Searching for the best lower bound from a fixed number of operators: 5 electrons in 4 orbitals of the vinoxy radical with its C1–H5 bond stretched to 1.65 Å

The vinoxy radical (C₂H₃O, SMILES [CH2]C=O, with its heavy atoms numbered from the left), with its C1–H5 bond stretched from 1.07 to 1.65 Å. It lies in the xy plane. We keep 5 electrons in 4 localized ROHF/cc-pVDZ orbitals of the doublet, and freeze the other 18. Filled in the mean field: 1 = p(O), 2 = σ(C1–H5). Half filled: 3 = pz(C1) − pz(O). Empty: 4 = σ*(C1–H5).

Let a_p and b_p remove an up and a down electron from orbital p, and E_pq = a_p†a_q + b_p†b_q. Then H = Σ h_pq E_pq + ½ Σ (pq|rs) (E_pq E_rs − δ_qr E_ps) is defined by these rounded integrals, with h_pq = h_qp and (pq|rs) = (qp|rs) = (rs|pq). Any others are set to zero. That can drop small repulsion integrals, apart from their mean field, which we add to h. With that and the rounding, this H is only a model of the active space. Energies are in millihartree.
h11 = −1875, h22 = −1770, h33 = −1697, h44 = −1420, h12 = 30, h14 = −10, h24 = −179
(11|11) = 749, (11|22) = 174, (11|33) = 282, (11|44) = 183, (22|22) = 536, (22|33) = 373, (22|44) = 526, (33|33) = 483, (33|44) = 388, (44|44) = 558
(13|13) = 5, (14|14) = 4, (23|23) = 23, (24|24) = 161, (34|34) = 19
(11|12) = −7, (11|14) = 40, (11|24) = 34, (22|12) = 4, (22|14) = −19, (22|24) = 7, (33|12) = −7, (33|14) = −3, (33|24) = 114, (44|12) = 4, (44|14) = −19
(12|24) = −10, (13|23) = −2, (13|34) = −2, (14|24) = 4, (23|34) = 19

E₀ is the lowest energy of this finite-basis H for N↑ = 3 up and N↓ = 2 down electrons. Write u_p = a_p†a_p and d_p = b_p†b_p for the occupations. ⟨H⟩ is linear in the moments, the expectation values of normal-ordered products, which make up the reduced density matrices (RDMs). As H is real, we can take the state to be real, so that a product and its adjoint have the same moment. Minimizing ⟨H⟩ over all values of the moments that meet a chosen set of necessary conditions is a semidefinite program, and gives a lower bound (the variational 2-RDM method, or bootstrap).

The N-representability conditions that we impose are:
- Sum rules: ⟨(N↑ − 3)X⟩ = ⟨(N↓ − 2)X⟩ = 0, where X is 1, a_p†a_q or b_p†b_q.
- Box bounds: a product of occupations has a moment between 0 and 1, and any other moment is within ±0.5.
- ⟨A†A⟩ ≥ 0 for each single operator A that is a product of one or two creators or annihilators.
- The square O†O has ⟨O†O⟩ ≥ 0 for every real combination O of the operators in a chosen basis, so that their moment matrix ⟨A†B⟩ is positive semidefinite. It has a block for each way of changing N↑ and N↓: a†a (with b†b and 1), a†b, b†a, aa, ba, bb, a†a†, a†b†, b†b†, a, b, a† and b†. Complete blocks give the P (pair), Q (hole pair) and G (particle–hole) conditions.

This H is small enough to diagonalize, so we do that first. To make a trial state, we take the main kets of the exact lowest state, and optimize and round their amplitudes. This trial state, which we don't normalize, gives an upper bound. In its kets, pq creates the singlet pair a_p†b_q† + a_q†b_p†, pp creates a_p†b_p†, and a lone p creates a_p†.
ψ = 200|11 22 3⟩ − 40|11 44 3⟩ + 16|11 34 2⟩ + 7|11 24 3⟩ + 2|12 44 3⟩
Its energy is U ≈ −5758.522, and its correlation energy, counted from its first ket, is 35. The orbitals hold 2.00, 1.91, 1.00 and 0.09 electrons. By the gap we mean U minus the lower bound, and by a gain or loss a rise or fall of the lower bound. We also solve with complete blocks beforehand, and use that bound and E₀ to judge our progress and decide when to stop.

We start with the operators that come nearest to annihilating ψ, those whose ⟨A†A⟩ in ψ is under 0.1 times its average over all states with this number and spin:
Block a†a: a1†a2, a1†a3, a1†a4, a3†a1, a3†a2, a3†a4, u4, b1†b2, b1†b3, b1†b4, b2†b3, d3, b4†b3, d4
Block a†b: all but a2†b1, a2†b4, a4†b1 and a4†b2
Block b†a: b1†a1, b1†a2, b1†a3, b1†a4, b2†a2, b4†a4
Block aa: a4a1, a4a2, a4a3
Block ba: b3a1, b3a2, b4a2, b3a3, b2a4, b3a4
Block bb: all but b2b1 and b4b1
Block a†b†: all but a2†b2†, a2†b3†, a4†b3† and a4†b4†
Block b†b†: all but b2†b3† and b3†b4†
Block a: a4
Block b: b3, b4
Block a†: a1†, a3†
Block b†: b1†, b2†
The bound is then −5987.0.

We may add 8 operators, and want the smallest gap. We first choose them greedily. At each step we look for single operators or small groups that would rule out the current minimizer, and shortlist them, mainly by cheap estimates that use ψ. We try each candidate by solving again, and keep the one that raises the bound most per operator. Those that we show or work through are picked afterwards: the winner, and a sample that favours large gains and violations. Choices are made before rounding, and ties or very near ties are broken arbitrarily. Gains, losses and computed bounds follow from the rounded gaps, so a very small gain or loss shows as zero. Moments, matrix entries, weights and other diagnostics are each rounded from unrounded values, so they can disagree in the last digits, or show as zero when small. Numbers are computed in floating point unless they are called proved. Proved bounds are rounded outwards, and the windows between them come from the printed numbers, as do percentages. By the minimizer we mean the optimal moments, taken near their analytic centre if they aren't unique.

In tables, O combines the new operators, and perhaps some already in the basis, so that its square has a negative average at the minimizer.

Step 1. The gap is 228.5. We try 52 candidates, and show 9.
The off-diagonal moments that lower the minimizer's energy most, relative to ψ, are ⟨a2†a4⟩ = 0.5 (0.04 in ψ; coefficient −358 in ⟨H⟩, counting every term with this moment), ⟨u3b2†b4⟩ = −0.5 (−0.05 in ψ; coefficient 228 in ⟨H⟩) and ⟨a2†b2†b4a4⟩ = −0.5 (−0.19 in ψ; coefficient 322 in ⟨H⟩).
add | O | ⟨O†O⟩ | in ψ | gain
u1 | a1†a4 + 0.4 u1 | −0.24 | 0.16 | 2.0
a2†a3 | a2†a3 − b1†b3 | −1.0 | 0.04 | 21.0
b3†b4 | a3†a2 + b3†b4 | −1.0 | 0.02 | 19.0
b4†b2 | a1†a4 + b1†b2 + 0.7 b4†b2 | −0.91 | 0.45 | 14.6
a2†b4 | a1†b2 + a2†b4 | −1.0 | 0.04 | 36.0
a4†b2 | a1†b2 + a1†b4 − 0.7 a4†b2 | −0.91 | 0.45 | 29.2
b1a3, b2a3, b4a3 | b4a3 + 0.9 b3a2 − 0.5 b1a3 + 0.3 b2a3 | −1.8 | 0.32 | 44.0
b4a3 | b3a2 + b4a3 | −1.0 | 0.02 | 19.0
a2†b2† | a1†b4† − a2†b2† | −1.0 | 0.04 | 27.0
We keep a2†b4, which moves an electron from σ*(C1–H5) to σ(C1–H5) and flips its spin.

The dual solution is a certificate: it writes ⟨H⟩ as the bound plus nonnegative terms, such as weighted squares. A term's slack is its value in ψ, so the slacks add up to the gap and show where the bound, or ψ, falls short. In a tight certificate, an operator's square can therefore have a large weight only if the operator nearly annihilates ψ. A certificate's split into squares isn't unique, so squares that we quote in different places can come from different splits.

Step 2. The gap is 192.5. We try 50 candidates, and show 10.
Terms with most slack, taking at most one from each block: 322(0.5 + ⟨a2†b2†b4a4⟩) has 100.
The minimizer has ⟨a2†b3†b1a3⟩ = 0.5 (0.00 in ψ; coefficient −4 in ⟨H⟩), ⟨u2⟩ = 1, ⟨u3⟩ = 1, ⟨d1⟩ = 1, ⟨d3⟩ = 0, ⟨u2d3⟩ = 0 and ⟨u3d1⟩ = 1. For O = a2†b3† − a3†b1†,
⟨O†O⟩ = [1 − ⟨u2⟩ − ⟨d3⟩ + ⟨u2d3⟩] + [1 − ⟨u3⟩ − ⟨d1⟩ + ⟨u3d1⟩] − 2⟨a2†b3†b1a3⟩ = 0.00 + 0.00 − 1.00 = −1.00, against 0.04 in ψ.
Adding a2†b3† would constrain ⟨a2†b3†b1a3⟩, whose box-bound term has slack 2. It gains 2.0. The new minimizer satisfies this square mainly by moving ⟨a2†b3†b1a3⟩ from 0.5 to 0.
Other candidates:
add | O | ⟨O†O⟩ | in ψ | gain
a2†a3 | a2†a3 − b1†b3 | −1.0 | 0.04 | 2.0
a2†a4 | a2†a4 − b1†b2 | −1.0 | 0.04 | 10.0
d1 | a1†a4 + 0.4 d1 | −0.24 | 0.16 | 2.0
a4†b2 | a1†b2 + a1†b4 − 0.7 a4†b2 | −0.91 | 0.45 | 168.1
b2†a4 | b1†a2 + b2†a4 | −1.0 | 0.04 | 10.0
b1a3 | b3a2 − 0.4 b1a3 | −0.24 | 0.17 | 4.0
a2†b2† | a2†b2† − a4†b1† | −1.0 | 0.04 | 10.0
a4†b3† | a1†b3† + a3†b1† − 0.7 a4†b3† | −0.91 | 0.47 | 20.3
a4†b4† | a1†b1† + a1†b2† + a2†b1† + a4†b4† | −2.0 | 0.91 | 32.1
We keep a4†b2, which moves an electron from σ(C1–H5) to σ*(C1–H5) and flips its spin. To see why a2†b4 and a4†b2 go together, note that a2†b4|11 44 3⟩ = −a4†b2|11 22 3⟩. These kets have amplitudes −40 and 200 in ψ, so they cancel in a2†b4 − 0.2 a4†b2. Its square averages to 0.00010 in ψ, against 0.038 for a2†b4 alone. The new certificate has a4†b2 in the square of a2†b4 − 0.22 a4†b2 + 0.12 a3†b3 − 0.06 a4†b4 + …, with weight 722, and its cross terms with a4†b2 supply all of the coefficient 322 of ⟨a2†b2†b4a4⟩ in ⟨H⟩.

Step 3. The gap is 24.38. We try 43 candidates, and show 11.
The minimizer has ⟨d2b1†b4⟩ = 0.50 (0.00 in ψ; coefficient −18 in ⟨H⟩), ⟨d2⟩ = 0.96, ⟨d1d2⟩ = 0.95 and ⟨d2d4⟩ = 0.00. For O = b1†b2 + 0.4 b4†b2,
⟨O†O⟩ = [⟨d2⟩ − ⟨d1d2⟩] + 0.16[⟨d2⟩ − ⟨d2d4⟩] − 0.8⟨d2b1†b4⟩ = 0.01 + 0.15 − 0.40 = −0.24, against 0.15 in ψ.
Adding b4†b2 gains 1.02.
Other candidates:
add | O | ⟨O†O⟩ | in ψ | gain
u1 | b1†b4 − 0.4 u1 | −0.23 | 0.16 | 0.98
a2†a4 | a2†a4 − b1†b2 | −0.95 | 0.039 | 9.95
a4†a1 | b1†b4 + 0.4 a4†a1 | −0.24 | 0.15 | 3.73
a2†b1 | a2†b1 + a3†b3 | −1.0 | 0.05 | 12.03
a4†b1 | a1†b4 + a4†b4 − 0.7 a4†b1 | −0.93 | 0.47 | 10.93
b1a1, b1a2, b4a4 | b4a4 + 0.4 b1a1 + 0.4 b1a2 | −0.45 | 0.34 | 7.71
b1a3 | b3a4 − 0.4 b1a3 | −0.23 | 0.17 | 3.37
a2†b2† | a2†b2† − a4†b1† | −1.0 | 0.04 | 11.02
a4†b4† | a1†b1† + a4†b1† + 0.7 a4†b4† | −0.93 | 0.47 | 9.25
b3†b4† | b1†b3† − 0.4 b3†b4† | −0.24 | 0.15 | 0.89
We keep a2†b1, which moves an electron from p(O) to σ(C1–H5) and flips its spin.

Step 4. The gap is 12.35. We try 41 candidates, and show 7.
Slack in each block or other part of the certificate, leaving out any that rounds to zero: box bounds 10.9, a†a 0.2, a†b 0.8, bb 0.2, a†b† 0.1, b†b† 0.2.
Terms with most slack: 8.0(0.5 + ⟨a1†b1†b4a4⟩) has 4.0; 8.0(0.5 + ⟨a2†b1†b4a4⟩) has 3.9.
The minimizer has ⟨a1†b1†b4a4⟩ = −0.5 (0.00 in ψ; coefficient 8 in ⟨H⟩), ⟨b1†b4⟩ = 0.49 (0.00 in ψ; coefficient −20 in ⟨H⟩), ⟨d1⟩ = 0.98, ⟨d4⟩ = 0.04, ⟨u1d4⟩ = 0.04, ⟨u4d1⟩ = 0.04, ⟨u4d4⟩ = 0.04, ⟨d4a1†a4⟩ = 0 and ⟨u4b1†b4⟩ = 0.00. For O = a1†b4 + a4†b4 − 0.8 a4†b1,
⟨O†O⟩ = [⟨d4⟩ − ⟨u1d4⟩] + [⟨d4⟩ − ⟨u4d4⟩] + 0.64[⟨d1⟩ − ⟨u4d1⟩] − 2⟨d4a1†a4⟩ + 1.6⟨a1†b1†b4a4⟩ − 1.6[⟨b1†b4⟩ − ⟨u4b1†b4⟩] = 0.00 + 0.00 + 0.60 + 0.00 − 0.80 − 0.78 = −0.98, against 0.61 in ψ.
Adding a4†b1 would constrain ⟨a1†b1†b4a4⟩, ⟨a2†b1†b4a4⟩ and ⟨a3†b1†b3a4⟩, whose box-bound terms have slack 4.0 + 3.9 + 2.0 = 9.9. It gains 11.04.
Other candidates:
add | O | ⟨O†O⟩ | in ψ | gain
d1 | b1†b4 − 0.4 d1 | −0.23 | 0.16 | 0.97
b4†b1 | a1†a4 + 0.4 b4†b1 | −0.25 | 0.15 | 4.82
b3†a3, b4†a1, b4†a2 | b1†a4 + 0.3 b3†a3 − 0.3 b4†a1 − 0.3 b4†a2 | −0.63 | 0.25 | 9.71
b4†a1 | b1†a4 − 0.4 b4†a1 | −0.23 | 0.15 | 4.10
b4†a2 | b1†a2 + 0.4 b4†a2 | −0.25 | 0.15 | 4.37
a4†b4† | a1†b1† + a4†b1† + 0.8 a4†b4† | −1.0 | 0.61 | 8.76
We keep a4†b1, which moves an electron from p(O) to σ*(C1–H5) and flips its spin.

If a square averages to −v at the minimizer, forcing it up to zero should raise the bound by about kv²/2, where k is its stiffness. A new operator often gains more than that, since it allows other squares too. One extra solve gives the stiffness of every square: 1/k = gᵀ(∇²Φ)⁻¹g, where g is the gradient of that average with respect to the independent moments, and Φ = −μ Σ log det is the interior-point solver's barrier, summed over the blocks and scalar inequalities, at the central path's point with μ = gap/200. These estimates can be a poor guide, so we leave them out at steps where box bounds account for much of the gap, and out of a step's table, or its set of worked examples, if that has an estimate far above the gap.

Step 5. The gap is 1.312. We try 31 candidates, and show 9.
The minimizer has ⟨u3a1†a4⟩ = −0.011 (0.000 in ψ; coefficient −2 in ⟨H⟩) and ⟨u3d2⟩ = 0.962 (0.954 in ψ). For A = a1†a4, B = u3, C = d2 and D = d4,
⟨A†A⟩ = ⟨u4⟩ − ⟨u1u4⟩ = 0
⟨A†B⟩ = ⟨u3a1†a4⟩ = −0.011, ⟨B†B⟩ = ⟨u3⟩ = 0.989
⟨A†C⟩ = ⟨d2a1†a4⟩ = 0.000, ⟨B†C⟩ = ⟨u3d2⟩ = 0.962, ⟨C†C⟩ = ⟨d2⟩ = 0.962
⟨A†D⟩ = ⟨d4a1†a4⟩ = 0, ⟨B†D⟩ = ⟨u3d4⟩ = 0.038, ⟨C†D⟩ = ⟨d2d4⟩ = 0.001, ⟨D†D⟩ = ⟨d4⟩ = 0.038
So O = A + 0.8B − 0.8C − 0.6D has ⟨O†O⟩ = −0.022, against 0.0019 in ψ.
Adding u3 and d2 would give the enlarged matrix the lowest eigenvalue −0.010, whose eigenvector's square has stiffness 11000, which suggests a gain of 0.55. They gain 0.842, and separately they gain 0.030 and 0.000.
Other candidates:
add | lowest eigenvector of the enlarged matrix | eigenvalue −v | eigenvector's square in ψ | k | kv²/2 | gain
u2, u3, a4†a2 | 0.6 a1†a4 − 0.4 u2 + 0.4 u3 − 0.4 d4 + … | −0.016 | 0.0031 | 4900 | 0.63 | 0.690
a2†a3 | 0.7 b4†b3 − 0.6 b2†b3 + 0.4 a2†a3 − 0.1 b1†b3 | −0.011 | 0.0017 | 11000 | 0.67 | 0.615
a2†a4 | 0.8 b1†b2 − 0.5 a2†a4 + 0.3 b1†b4 + 0.2 d4 + … | −0.011 | 0.0074 | 1500 | 0.091 | 0.196
a4†a3 | 0.9 b2†b3 − 0.4 b4†b3 − 0.1 a1†a3 + 0.1 a4†a3 + … | −0.0078 | 0.0014 | 14000 | 0.43 | 0.524
b2†a4 | 0.8 b1†a2 + 0.5 b2†a4 − 0.4 b4†a4 − 0.04 b1†a4 + … | −0.019 | 0.011 | 1200 | 0.22 | 0.243
b4†a2 | 0.9 b4†a4 − 0.4 b1†a2 − 0.2 b1†a4 − 0.1 b4†a2 + … | −0.0014 | 0.0090 | 9300 | 0.009 | 0.026
a1†a2†, a2†a4† | 0.7 a1†a2† + 0.7 a2†a4† | −0.011 | 0 | 8400 | 0.51 | 0.168
a2†b2† | 0.6 a4†b1† − 0.6 a2†b2† + 0.5 a2†b4† + … | −0.025 | 0.0092 | 1200 | 0.38 | 0.888
We keep a2†b2†, which puts a pair into σ(C1–H5).

With 5 operators added, the bound is −5758.946 and the gap is 0.424. We stop here, because the gap is already small enough. From now on we allow only 5 operators, instead of 8.

Later choices can make earlier ones redundant, so we next try swaps. We take out each of the added operators in turn, try up to 20 likely others in its place, and list the best of them. For up to seven rounds we make the best swap, unless it gains very little. After the first round, a table may show only the best swap and a random sample of the others.

Swap 1. The gap is 0.424.
Terms with most slack: the square of a1†a3 − 0.2 a3†a1 + 0.2 a3†a4 + 0.16 b4†b3 + … with weight 192 has 0.12; the square of a2†b4 − 0.95 a1†b4 + 0.73 a3†b3 − 0.27 a4†b2 + … with weight 179 has 0.09; the square of b3b1 − 0.8 b4b3 + 0.36 b3b2 with weight 6.0 has 0.037.
take out | gap without it | put in | gap then
a2†b1 | 2.436 | a2†a3 | 0.353
a2†b4 | 151.8 | a4†b4† | 29.08
a4†b1 | 11.35 | a4†b4† | 2.204
a4†b2 | 159.8 | a4†b4† | 24.79
a2†b2† | 1.312 | a4†b4† | 0.696
Without a2†b1, the minimizer has ⟨a2†b3†b1a3⟩ = 0.5 (0.00 in ψ; coefficient −4 in ⟨H⟩), ⟨u3⟩ = 0.99, ⟨d3⟩ = 0.01, ⟨u2u3⟩ = 0.95 and ⟨d1d3⟩ = 0.00. For O = a2†a3 − b1†b3,
⟨O†O⟩ = [⟨u3⟩ − ⟨u2u3⟩] + [⟨d3⟩ − ⟨d1d3⟩] − 2⟨a2†b3†b1a3⟩ = 0.04 + 0.01 − 1.00 = −0.95, against 0.04 in ψ.
We swap a2†b1 for a2†a3.

Swap 2. The gap is 0.353.
take out | gap without it | put in | gap then
a2†a3 | 2.436 | a2†b1 | 0.424
a2†b4 | 132.8 | a4†b4† | 13.28
a4†b1 | 11.28 | a4†b4† | 2.279
a4†b2 | 168.5 | a4†b4† | 24.79
a2†b2† | 10.96 | b2†a4 | 0.667
These swaps would gain very little, if anything, so we stop.

A greedy search favours the blocks that it has already opened. So for each block that lacks more than 4 operators at the start, we also try filling it first, and using the others only once it stops gaining. In both stages we undo any last steps that gain little per operator. These are the operators picked, with the gap after each:
Block a†a first: a2†a3 → 207.5; a4†a3 → 178.5; a2†a4 → 161.5; b4†b2 → 79.0; b2†b4 → 51.0.
Block b†a first: b2†a4 → 211.5; b4†a2 → 153.7; b3†a3 → 139.7; b2†a1 → 130.2; b4†a1 → 121.8.
Block ba first: b4a3 → 209.5; b2a3 → 189.2; b4a4 → 175.4; b2a2 → 48.6; b1a4 → 38.6.
Block a†a† first: we find no operator or small group in it that is worth adding.
We also try a beam search, with a tighter shortlist. It extends each basis by only its most promising candidates, and keeps the best four such bases of each size, counting those with equal gaps as one. It picks these, with the gap after each: a2†b4 → 192.5; a4†b2 → 24.38; a2†b2† → 13.36; a4†b1 → 2.436; a2†a3 → 0.353.

We can also work downwards, by completing blocks and then repeatedly dropping the new operators that the certificate needs least, until few enough are left:
blocks completed | new operators | gap with them all | left after pruning | gap
all | 69 | 0.029 | a2†b4, a4†b1, a4†b2, a2†b2†, a4†b4† | 2.174
We also try completing block a†a, block b†a, block ba or block a†a†, but even that doesn't beat the greedy choice, so we don't prune them.

The best choice that we kept is a2†a3, a2†b4, a4†b1, a4†b2 and a2†b2†, with a gap of 0.353 against the greedy 0.424. It has 4 operators in common with the greedy choice.

Completing every block, which gives all of P, Q and G, would leave a gap of 0.029. Adding the T1 and T2 conditions as well, ⟨O†O + OO†⟩ ≥ 0 for every cubic O, would leave 0.029.

The sum-of-squares certificate for the conditions that we chose, rounded to rational numbers and verified in exact arithmetic, proves E₀ ≥ −5758.876. These are some of its main squares:
weight | operator | slack
790 | a2†b4 − 0.2 a4†b2 + 0.07 a1†b1 − 0.04 a2†b2 + … | 0.021
378 | a2†b4† + 0.41 a4†b2† + 0.23 a3†b3† − 0.09 a2†b2† + … | 0.001
280 | a4†b4 − 0.24 a1†b2 − 0.15 a1†b1 − 0.07 a3†b3 + … | 0.011
161 | a3†b3 − 0.39 a1†b1 − 0.19 a2†b2 − 0.09 a4†b2 + … | 0.031
109 | a1†a2 + 0.56 a1†a4 + 0.29 b1†b4 + 0.18 u4 + … | 0.003
74 | b4†b3 + 0.46 a2†a3 − 0.45 a1†a3 + 0.33 a3†a1 + … | 0.103
Since a2†b4† puts an electron into the nearly full σ(C1–H5), it nearly annihilates ψ, and its square averages to only 0.0012 there.
Since a1†b2 puts an electron into the nearly full p(O), it nearly annihilates ψ, and its square averages to about 0 there.
Note that a3†b3|11 34 2⟩ = a4†b2|11 22 3⟩. These kets have amplitudes 16 and 200 in ψ, so they cancel in a3†b3 − 0.08 a4†b2. Its square averages to 0 in ψ, against 0.0061 for a3†b3 alone.

With the trial state, we have proved −5758.876 ≤ E₀ ≤ −5758.522, a window of 0.354, or 1.0% of ψ's correlation energy. Our earlier diagonalization gave E₀ ≈ −5758.551, so the lower bound is off by 0.325 and the upper by 0.029.